A particle in a convex heptagon

The vertices are A(0, 0), B(4, 0), C(10, 1), D(9, 4), E(7, 7), F(6, 8) and G(3, 8). Bound the lowest eigenvalue λ of the continuum −∇² with hard walls.

Bounds are rounded outwards (lower ones down, upper ones up), and mean energies are rounded up. Gaps and errors come from the printed bounds.

Each side has a linear function d that vanishes on it, and a point's distance from it is d/|∇d|.

side | function | length | value at (5, 4) | length/distance
AB | d₁ = y | 4 | 4 | 1
BC | d₂ = 6y + 4 − x | √37 | 23 | 37/23
CD | d₃ = 31 − 3x − y | √10 | 12 | 5/6
DE | d₄ = 35 − 3x − 2y | √13 | 12 | 13/12
EF | d₅ = 14 − x − y | √2 | 5 | 2/5
FG | d₆ = 8 − y | 3 | 4 | 3/4
GA | d₇ = 8x − 3y | √73 | 28 | 73/28

The area is S = 54, the perimeter P = 29.809, and the last column adds up to Q = 8.2825. As 5d₂ + 9d₄ + 4d₇ = 335, the inradius is R ≤ 335/(5√37 + 9√13 + 4√73) ≤ 3.453. With j = 2.4048255… the first zero of J₀, the classical inequalities for convex regions give:

name | inequality | bound
Hersch | λ ≥ (π/2R)² | 0.2069
Makai | λ ≥ (πP/4S)² | 0.1879
Faber–Krahn | λ ≥ πj²/S | 0.3364
Pólya–Szegő | λ ≤ j²Q/2S | 0.4436
Pólya | λ ≤ (πP/2S)² | 0.7519

Next, |∇ψ|² = (8/9)(∂yψ)² + (1/18)(3∂xψ − ∂yψ)² + (1/18)(3∂xψ + ∂yψ)². The longest chords in these directions are 8×(0, 1) (between G and (3, 0)), (77/27)×(3, −1) (between C and (13/9, 104/27)) and (31/10)×(3, 1) (between A and (93/10, 31/10)). On a chord t×v, the squared derivative along v costs at least π²/t², so λ ≥ π²(1/72 + 81/11858 + 50/8649) ≥ 0.2615.

Barta's bound is the infimum of −∇²φ/φ for a positive φ. With φ = d₂ d₃^0.2 d₄^0.8 d₅^0.1 d₆^0.3 d₇^0.9 that ratio is

1.6/d₃² + 2.08/d₄² + 0.18/d₅² + 0.21/d₆² + 6.57/d₇² + 1.2/(d₂d₃) + 14.4/(d₂d₄) + 1/(d₂d₅) + 3.6/(d₂d₆) + 46.8/(d₂d₇) − 3.52/(d₃d₄) − 0.16/(d₃d₅) − 0.12/(d₃d₆) + 7.56/(d₃d₇) − 0.8/(d₄d₅) − 0.96/(d₄d₆) + 25.92/(d₄d₇) − 0.06/(d₅d₆) + 0.9/(d₅d₇) − 1.62/(d₆d₇).

Exact Bernstein coefficients on 9 triangles show it to be at least 0.253. At (5.4, 4.1), where d = (4.1, 23.2, 10.7, 10.6, 4.5, 3.9, 30.9), it is 0.2545. This bound is below Faber–Krahn's.

Crouzeix–Raviart elements prove λ₂ ≥ 0.892, so Temple's bound is mean − variance/(0.892 − mean). The trial states are d₁d₂d₃d₄d₅d₆d₇ times a polynomial. The mean energy and variance below belong to the polynomial that is best for Temple, and Rayleigh's upper bound has its own.

degree | terms | mean | variance | Temple | Rayleigh | gap/Rayleigh | time
0 | 1 | 0.6143 | 0.431 | no bound | 0.6143 | – | 7 ms
1 | 3 | 0.4786 | 0.1476 | 0.1215 | 0.4656 | 74% | 8 ms
2 | 6 | 0.4731 | 0.12413 | 0.1767 | 0.4326 | 59% | 7 ms
4 | 15 | 0.4762 | 0.1105 | 0.2104 | 0.4021 | 48% | 10 ms
6 | 28 | 0.4689 | 0.10297 | 0.2255 | 0.3904 | 42% | 30 ms
8 | 45 | 0.46174 | 0.096612 | 0.2371 | 0.3851 | 38% | 40 ms

Lehmann–Goerisch with 836 quintic finite-element functions gives 0.3798150 ≤ λ ≤ 0.3798153. Measured from the latter, Temple's error at degree 8 is about 27 times Rayleigh's. At B, with 170.5°, ψ grows as r^1.06, but these polynomials as r².